Blume–Capel model on the A15 lattice, with J₁, J₂, J₃ and D

The infinite A15 lattice has sites (0,0,0), (2,2,2) of type A and (0,2,−1), (2,−1,0), (2,1,0), (0,2,1), (−1,0,2), (1,0,2) of type B, repeated with periods (4,0,0), (0,4,0) and (0,0,4), with metric R² = x² + y² + z². Each site has a spin S = 0 or ±1, and H = Σ J SᵢSⱼ + Σ D Sᵢ², counting each pair once, with couplings labelled by symmetry class.

class | R² | example | pairs per site
1 | 4 | (2,−1,0) to (2,1,0), B–B | 3/4
2 | 5 | (0,0,0) to (2,1,0), A–B | 3
3 | 6 | (2,1,0) to (0,2,1), B–B | 3

Bound the ground-state energy per site, E₀, for (J₁, J₂, J₃, D) = (6, −1, 6, 8), (10, 2, 6, 9) and (−10, 1, 6, 7).

With spatial averages Q = ⟨S²⟩ and C = ⟨SᵢSⱼ⟩, the energy per site is E = (3/4)J₁C₁ + 3J₂C₂ + 3J₃C₃ + (1/4)DQ_A + (3/4)DQ_B. An inequality that holds in every state of a small cluster can be averaged over all the cluster's symmetry images. That makes it a linear constraint on these moments in any configuration, periodic or not. Below, a, b, c, … are the values on a cluster's sites, in order, and brackets give the classes of their pairs. Each step adds a constraint that the last optimum violates, and minimizes E again. The steps were picked from a wider search, with the final certificate known.

For (6, −1, 6, 8), E = 2Q_A + 6Q_B + (9/2)C₁ − 3C₂ + 18C₃. Term by term, E ≥ −51/2 at the moments (Q_A, Q_B, C₁, C₂, C₃) = (0, 0, −1, 1, −1).
On the pair a (2,1,0), b (0,2,1) [types BB; in class 3], a² + b² + 2ab ≥ 0 in all 3² states, so L₁ = Q_B + C₃ ≥ 0. It was −1 at the last optimum; now linear programming gives E ≥ −39/2 at (0, 1, −1, 1, −1).
On (0,0,0), (2,1,0) [types AB; in class 2], a² − ab ≥ 0 in all 3² states, so L₂ = Q_A − C₂ ≥ 0. It was −1; now E ≥ −35/2 at (1, 1, −1, 1, −1).
On the equilateral triangle a (2,1,0), b (0,2,1), c (1,0,2) [types BBB; all pairs in class 3], a² + b² + c² + 2ab + 2ac + 2bc ≥ 0 in all 3³ states, so L₃ = Q_B + 2C₃ ≥ 0. It was −1; now E ≥ −17/2 at (1, 1, −1, 1, −1/2).
On (2,−1,0), (2,1,0), (1,0,2) [types BBB; ab in class 1; ac, bc in 3], a² + b² + 2ab + ac + bc ≥ 0 in all 3³ states, so L₄ = Q_B + C₁ + C₃ ≥ 0. It was −1/2; now E ≥ −25/4 at (1, 1, −1/2, 1, −1/2).
On the sites of L₃, ab + ac + bc ≥ −1 in all 3³ states, so L₅ = 1 + 3C₃ ≥ 0. It was −1/2; now E ≥ −9/2 at (1, 2/3, −1/3, 1, −1/3).
On (0,0,0), (2,1,0), (0,2,1) [types ABB; ab, ac in 2; bc in 3], a² + b² − 2ab − ac + bc ≥ 0 in all 3³ states, so L₆ = Q_A + Q_B − 3C₂ + C₃ ≥ 0. It was −5/3; now E ≥ −11/3 at (1/6, 2/3, −1/3, 1/6, −1/3).
On the tetrahedron a (2,−1,0), b (2,1,0), c (1,0,2), d (3,0,2) [types BBBB], add these lines, whose means follow the arrows:
  a² + b² + c² + d² → 4Q_B
  2(ab + cd) → 4C₁
  2(ac + ad + bc + bd) → 8C₃
Over 3⁴ states the least sum is 0, so L₇ = Q_B + C₁ + 2C₃ ≥ 0. It was −1/3; now E ≥ −13/6 at (1/6, 2/3, 0, 1/6, −1/3).
On the tetrahedron a (0,0,0), b (2,1,0), c (0,2,1), d (1,0,2) [types ABBB; ab, ac, ad in 2; bc, bd, cd in 3], 2a² − 2ab − 2ac − 2ad + bc + bd + cd ≥ −1 in all 3⁴ states, so L₈ = 1 + 2Q_A − 6C₂ + 3C₃ ≥ 0. It was −2/3; now E ≥ −2 at (0, 2/3, 0, 0, −1/3).
The certificate is E + 2 = (3/2)L₃ + (3/2)L₅ + (9/2)L₇ + (1/2)L₈ + Q_A, in which no term is negative. From above, a search of periodic cells suggests S = −1 where 2x + y + z ≡ 1, 3 mod 8; S = +1 for 5, 7; otherwise S = 0 (16-site cell). Per cell SᵢSⱼ sums to 0 over 12, 0 over 48 and −16 over 48 pairs, which matches the optimum, so E₀ = −2.
Relative to the ordering energy (a uniformly random configuration’s energy minus this one’s), 16/3 + 2 = 22/3, the gap went 320%, 239%, 211%, 89%, 58%, 34%, 23%, 2.3%, 0, and dropping one constraint reopens it to 6.8% (L₃), 10% (L₅), 20% (L₇) or 2.3% (L₈). For general couplings the multipliers are (3D − 3J₁)/4 on L₃, (J₂ + 2J₃ − D)/2 on L₅, 3J₁/4 on L₇, −J₂/2 on L₈ and (4J₂ + D)/4 on Q_A. Varying J₂ alone, the proof holds for −2 ≤ J₂ ≤ 0.

For (10, 2, 6, 9), E = (9/4)Q_A + (27/4)Q_B + (15/2)C₁ + 6C₂ + 18C₃. With L₁ to L₈, E ≥ −31/4 at (0, 1, −1/3, −1, −1/3).
On the sites of L₂, a² + ab ≥ 0 in all 3² states, so L₉ = Q_A + C₂ ≥ 0. It was −1; now E ≥ −11/2 at (1, 1, −1/3, −1, −1/3).
On the sites of L₆, a² + b² + 2ab + ac + bc ≥ 0 in all 3³ states, so L₁₀ = Q_A + Q_B + 3C₂ + C₃ ≥ 0. It was −4/3; now E ≥ −3 at (1/3, 1, −1/3, −1/3, −1/3).
On the sites of L₈, 2a² + 2ab + 2ac + 2ad + bc + bd + cd ≥ −1 in all 3⁴ states, so L₁₁ = 1 + 2Q_A + 6C₂ + 3C₃ ≥ 0. It was −4/3; now E ≥ −7/4 at (0, 1, −1/3, 0, −1/3).
The certificate is E + 7/4 = (15/2)L₇ + L₁₁ + (1/4)Q_A + (3/4)(1 − Q_B). Take S = 0 at (0,0,0), (2,−2,2), (2,2,2), (0,0,4); S = −1 at (1,0,−2), (0,2,−1), (2,−1,0), (0,2,1), (1,0,2), (2,1,4); otherwise S = +1, with periods (4,0,0), (0,4,4), (0,4,−4) (16-site cell). Per cell SᵢSⱼ sums to −4 over 12, 0 over 48 and −16 over 48 pairs, which matches the optimum, so E₀ = −7/4.
Relative to the ordering energy, 6 + 7/4 = 31/4, the gap went 77%, 48%, 16%, 0, and dropping one constraint reopens it to 32% (L₇) or 16% (L₁₁). The simpler choice of S = 0 where x + y − z ≡ 0, 2 mod 4; S = −1 for 1; otherwise S = +1 (8-site cell) has moments (0, 1, −1, 0, 0), so the certificate's nonzero term is L₁₁ = 1, and it lies 1 above the lower bound.

For (−10, 1, 6, 7), E = (7/4)Q_A + (21/4)Q_B − (15/2)C₁ + 3C₂ + 18C₃. With L₁ to L₁₁, E ≥ −10 at (0, 2/3, 1, 0, −1/3).
On (2,−1,0), (2,1,0) [types BB; in class 1], the integer N = b−a has ⟨N⟩ = 0 and ⟨N²⟩ = 2Q_B − 2C₁, so N(N−1) ≥ 0 gives L₁₂ = Q_B − C₁ ≥ 0. It was −1/3; now E ≥ −33/4 at (0, 1, 1, 0, −1/3).
The certificate is E + 33/4 = (11/2)L₅ + (1/2)L₁₁ + (21/4)L₁₂ + (3/4)Q_A + (9/4)(1 − C₁). Take S = +1 where x + z ≡ 2 mod 4; S = 0 for 0; otherwise S = −1 (8-site cell). Per cell SᵢSⱼ sums to 6 over 6, 0 over 24 and −8 over 24 pairs, which matches the optimum, so E₀ = −33/4.
Relative to the ordering energy, 14/3 + 33/4 = 155/12, the gap went 14%, 0, and dropping one constraint reopens it to 20% (L₅), 3.2% (L₁₁) or 14% (L₁₂). As C₂ = −(1/6)L₅ + (1/6)L₁₁ − (1/3)Q_A, any configuration within ε of E₀ has −(4/9)ε ≤ C₂ ≤ (1/3)ε.

The searches whose results were kept took 0.5 s.